Confining the equilibrium size of ¹Σg⁺ in two electrons on two charges 2/3

Two electrons move in the continuum around fixed point charges: X(1) and X(2) are a distance R apart. In atomic units Ĥ = h₁ + h₂ + 1/r₁₂ + C/R, with h = −∇²/2 − (2/3)/r_X(1) − (2/3)/r_X(2). Here C/R is the centres' exact repulsion, so C is 4/9. The point group is D∞h, of whose rotations about the z axis only multiples of 45° are used to sort the states. E(R) is the lowest level in ¹Σg⁺ (totally symmetric). Where is its minimum?

Bounds are rounded outwards (lower ones down, upper ones up), C is rounded down in the bound for small R, and each chord's constant term comes from its rounded slope. Gaps and percentages come from the printed numbers, and the gaps are rounded up.

At each size, h is replaced by certified lower bounds on its levels, and 1/r₁₂ by the smaller (Q r₁₂ Q)⁻¹ on a set Q of orbital pairs. That is Bazley's lower bound on E, and it also gives a ρ below the next level. A normalized ψ of K correlated Gaussians gives the upper bound λ, with residual r = (Ĥ − λ)ψ. For a shift c that makes Ĥ + c positive, (Ĥ − E)(Ĥ − ρ)/(Ĥ + c) ≥ 0. This weighted form of Temple's inequality puts E within the gap μ(ρ + c)/(ρ − λ) of λ, for a certified μ ≥ ⟨r|(Ĥ + c)⁻¹|r⟩, rounded up far enough to cover the rounding of λ. An uncertified scan with a small basis locates the well and guides the choice of sizes. At R = 1.72, where ρ = −0.404 and c = 1.852:

K | λ | weighted gap
8 | −0.5105 | 0.00321·1.448/0.1065 ≤ 0.0437
16 | −0.51178 | 0.000333·1.448/0.10778 ≤ 0.00448
32 | −0.511909 | 2.76×10⁻⁵·1.448/0.107909 ≤ 0.000371
64 | −0.5119194 | 2.06×10⁻⁶·1.448/0.1079194 ≤ 0.0000277
128 | −0.51192013 | 1.46×10⁻⁷·1.448/0.10792013 ≤ 0.00000196
256 | −0.511920180 | 2.78×10⁻⁸·1.448/0.107920180 ≤ 0.000000374

The well's lowest upper bound is U = −0.511920180, at R = 1.72. Other sizes, each with its own c, can do with fewer Gaussians where they lie well above that:

R | Bazley | ρ | K | λ | weighted gap | best lower bound L | seconds
0.5 | −0.1395 | 0.019 | 8 | −0.1239 | 0.00282·2.571/0.1429 ≤ 0.0508 | −0.1395 | 9.1
1.1 | −0.4858 | −0.351 | 32 | −0.475276 | 2.94×10⁻⁵·1.775/0.124276 ≤ 0.000420 | −0.475696 | 9.7
1.48 | −0.5170 | −0.395 | 32 | −0.508381 | 2.87×10⁻⁵·1.555/0.113381 ≤ 0.000394 | −0.508775 | 11
1.63 | −0.5223 | −0.402 | 64 | −0.5115138 | 2.14×10⁻⁶·1.496/0.1095138 ≤ 0.0000293 | −0.5115431 | 13
1.685 | −0.5223 | −0.404 | 128 | −0.51187045 | 1.74×10⁻⁷·1.463/0.10787045 ≤ 0.00000236 | −0.51187281 | 17
1.705 | −0.5221 | −0.404 | 256 | −0.511914622 | 2.77×10⁻⁸·1.466/0.107914622 ≤ 0.000000377 | −0.511914999 | 49
1.711 | −0.5222 | −0.404 | 256 | −0.511919611 | 2.94×10⁻⁸·1.467/0.107919611 ≤ 0.000000400 | −0.511920011 | 39
1.72 | −0.5220 | −0.404 | 256 | −0.511920180 | 2.78×10⁻⁸·1.448/0.107920180 ≤ 0.000000374 | −0.511920554 | 41
1.722 | −0.5221 | −0.404 | 256 | −0.511919194 | 3.46×10⁻⁸·1.448/0.107919194 ≤ 0.000000465 | −0.511919659 | 45
1.73 | −0.5221 | −0.405 | 256 | −0.511911295 | 2.88×10⁻⁸·1.449/0.106911295 ≤ 0.000000391 | −0.511911686 | 50
1.755 | −0.5219 | −0.405 | 128 | −0.51184687 | 2.04×10⁻⁷·1.452/0.10684687 ≤ 0.00000278 | −0.51184965 | 17
1.83 | −0.5210 | −0.406 | 64 | −0.5113252 | 2.18×10⁻⁶·1.422/0.1053252 ≤ 0.0000295 | −0.5113547 | 14
2.05 | −0.5167 | −0.406 | 32 | −0.507638 | 3.39×10⁻⁵·1.348/0.101638 ≤ 0.000450 | −0.508088 | 10
2.8 | −0.4926 | −0.392 | 32 | −0.485405 | 3.99×10⁻⁵·1.18/0.093405 ≤ 0.000505 | −0.485910 | 10
5 | −0.4409 | −0.344 | 8 | −0.4377 | 0.00200·1.058/0.0937 ≤ 0.0226 | −0.4409 | 9.7
10 | −0.4341 | −0.289 | 8 | −0.43348 | 0.000492·1.097/0.14448 ≤ 0.00374 | −0.4341 | 11
20 | −0.4396 | −0.277 | 8 | −0.43878 | 0.000306·1.131/0.16178 ≤ 0.00214 | −0.4396 | 9.1

Scaling lengths by R turns R²Ĥ into a kinetic energy plus R times a fixed potential, so R²E is concave and lies above its chords. Between sizes a and b, R²(E − U) is therefore at least its own chord less |U|(R − a)(b − R). Give each size with L > U the reach w = R√((L − U)/|U|), rounded down. By Cauchy–Schwarz, E stays above U between two sizes whose reaches add up to more than the step between them:

R | L − U | w | w + next w, against the step
0.5 | 0.372420180 | 0.426 | 0.718 > 0.6
1.1 | 0.036224180 | 0.292 | 0.408 > 0.38
1.48 | 0.003145180 | 0.116 | 0.1602 > 0.15
1.63 | 0.000377080 | 0.0442 | 0.0604 > 0.055
1.685 | 0.000047370 | 0.0162 | 0.02162 > 0.02
1.705 | 0.000005181 | 0.00542 | 0.006403 > 0.006
1.711 | 0.000000169 | 0.000983 | —
1.72 | −0.000000374 | no reach | —
1.722 | 0.000000521 | 0.00173 | 0.00877 > 0.008
1.73 | 0.000008494 | 0.00704 | 0.02754 > 0.025
1.755 | 0.000070530 | 0.0205 | 0.0813 > 0.075
1.83 | 0.000565480 | 0.0608 | 0.2378 > 0.22
2.05 | 0.003832180 | 0.177 | 0.808 > 0.75
2.8 | 0.026010180 | 0.631 | 2.491 > 2.2
5 | 0.071020180 | 1.86 | 5.75 > 5
10 | 0.077820180 | 3.89 | 11.4 > 10
20 | 0.072320180 | 7.51 | —

For small R, uniting the centres and dropping the electrons' repulsion (1s², charge 4/3) gives E ≥ −16/9 + 0.4444/R, which is at least −0.30 up to R = 0.3. Its reach there is 0.193, and 0.619 > 0.2 joins it to R = 0.5. For large R, the lowest level of h is above −0.2557 at R = 20 and never falls on stretching (Lieb and Simon), so from there on E ≥ −0.5114 > U. Over all R, then, E is lowest between R = 1.711 and 1.722 (±0.32%). The chords there, rounded down to R²E ≥ 1.506845035 − 1.756576048R and 1.513944395 − 1.760703583R, keep E above −0.51192382 and −0.51192056, so that minimum is in [−0.51192382, −0.511920180]. E is at least −0.4341 at R = 10 and down to −0.43878 or less at 20, so a barrier separates the well from the latter size. Scaling a trial function of kinetic energy T from its own size a gives E(R) ≤ T(a/R)² + (λ − T)(a/R). That is weakest between R = 5 and 10, where T = 0.3921 and 0.4433, and keeps E below −0.379 all the way. So the barrier is between 0.077820180 and 0.13292382 high. The minimum is between 0.067475735 and 0.06747938 below separated centres with one 1s electron on a charge 2/3 and one 1s electron on another charge 2/3 (−2/9 − 2/9 = −4/9), a depth known to ±0.0027%. Bazley's bounds alone first exceed U at R = 1.1 and 2.8, going outwards.